Quantum Max Cut on the Chvátal graph, with weights

On 12 qubits, hᵢⱼ = (1 − SWAPᵢⱼ)/2 projects on a singlet. Bound the top eigenvalue λ of Σ w hᵢⱼ over the 24 edges:
w = 3 on 3–7, 3–9, 4–8, 4–10, 7–11, 8–12, 9–11, 10–12
w = 2 on 1–2, 1–5, 1–7, 1–10, 2–3, 2–6, 2–8, 4–5, 5–6, 5–9, 6–11, 6–12
w = 1 on 3–4, 7–12, 8–9, 10–11

Bounds are rounded outwards (lower ones down, upper ones up). Percentages come from the printed bounds, and the share of λ that the matching achieves is rounded down.

Any state's score bounds λ from below. A maximum cut, {1,2,4,9,11,12} | {3,5,6,7,8,10}, misses 1–2, 3–7, 5–6, 9–11, and scores 42/2 as a product state. Singlets on the matching 1–2, 3–9, 4–10, 5–6, 7–11, 8–12 leave 1/4 on the other edges, and score 16 + 36/4 = 25.

From above, a star of d edges has Σh ≤ (d+1)/2, so the positive parts of 2⟨h⟩ − 1 form a fractional matching. Its dual, yᵢ + yⱼ ≥ w with y = 2 on {7,8,9,10} and 1 on {1…6,11,12}, gives λ ≤ (52 + 16)/2 = 34.

Squares of Hermitian operators are nonnegative, and expand by h² = h and {hᵢⱼ, hᵢₖ} = (hᵢⱼ + hᵢₖ − hⱼₖ)/2. Images are under the 8 symmetries generated by (2 5)(3 4)(7 10)(8 9)(11 12) and (1 2)(3 7)(4 12)(5 6)(8 10)(9 11).
  (9 − 4(h₁,₂ + h₁,₅) − 3(h₁,₇ + h₁,₁₀))² = 81 − 36(h₁,₂ + h₁,₅) − 28.5(h₁,₇ + h₁,₁₀) − 8h₂,₅ − 6(h₂,₇ + h₂,₁₀ + h₅,₇ + h₅,₁₀) − 4.5h₇,₁₀, weight 8, 4 images
  (5 − 2(h₁,₇ + h₃,₇ + h₇,₁₁ + h₇,₁₂))² = 25 − 10(h₁,₇ + h₃,₇ + h₇,₁₁ + h₇,₁₂) − 2(h₁,₃ + h₁,₁₁ + h₁,₁₂ + h₃,₁₁ + h₃,₁₂ + h₁₁,₁₂), weight 2, 8 images
  (8 − 3h₁,₇ − 4(h₃,₇ + h₇,₁₁) − h₇,₁₂)² = 64 − 25.5h₁,₇ − 32(h₃,₇ + h₇,₁₁) − 9.5h₇,₁₂ − 6(h₁,₃ + h₁,₁₁) − 1.5h₁,₁₂ − 8h₃,₁₁ − 2(h₃,₁₂ + h₁₁,₁₂), weight 13, 8 images
The weighted sum is ≥ 0, with constant 4×8×81 + 8×2×25 + 8×13×64 = 9648. Dropping non-edges, each coefficient of −h should reach 290w:
  1–2, 1–5, 2–6, 5–6: 2×8×36 = 576, short by 4 each
  8 edges like 1–7: 8×28.5 + 2×10 + 13×25.5 = 579.5, short by 0.5 each
  3–4, 7–12, 8–9, 10–11: 2×2×10 + 2×13×9.5 = 287, short by 3 each
  3–7, 4–10, 8–12, 9–11: 2×2×10 + 2×13×32 = 872
  3–9, 4–8, 7–11, 10–12: 2×2×10 + 2×13×32 = 872
Since h ≤ 1, λ ≤ (9648 + 32)/290 < 33.3794.

Diagonalization certifies 30.0248 ≤ λ ≤ 30.0249. Measured from the lower end, the stars are 13% off and these squares 11%. At level k of a hierarchy, a semidefinite program finds the best sum of squares of degree-k polynomials in Paulis or swaps:
  Pauli level 1 (12 moments): λ ≤ 42.3674, 41% off
  swap level 1 (224 moments): λ ≤ 30.7232, 2.3% off
  Pauli level 2 (224 moments, 0.2 s): λ ≤ 30.3017, 0.92% off

Uncertified ⟨h⟩ at swap level 1 (in brackets, the top eigenstate), for one edge of each symmetry class: 0.63 (0.69) on 1–2, 0.49 (0.38) on 1–7, 0.37 (0.29) on 3–4, 0.69 (0.75) on 3–7, 0.68 (0.69) on 3–9.

Total spin 6 scores 0. For each lower total spin S, the top eigenvalue, and its bound from swap level 1 with ⟨hS²⟩ = S(S+1)⟨h⟩ imposed:
  S = 5, irrep [11,1], dimension 12 − 1 = 11: x/2 ≈ 7.933, where x³ − 32x² + 318x − 984 = 0; bound 8.232
  S = 4, irrep [10,2], dimension 66 − 12 = 54: 15.324; bound 15.913
  S = 3, irrep [9,3], dimension 220 − 66 = 154: 20.508; bound 22.038
  S = 2, irrep [8,4], dimension 495 − 220 = 275: 25.171; bound 26.524
  S = 1, irrep [7,5], dimension 792 − 495 = 297: 28.289; bound 29.410
  S = 0, irrep [6,6], dimension 924 − 792 = 132: 30.025; bound 30.714
Only S = 0 has a bound reaching λ.

By the printed squares alone, the matching achieves 25/33.3794 ≥ 74.8% of λ.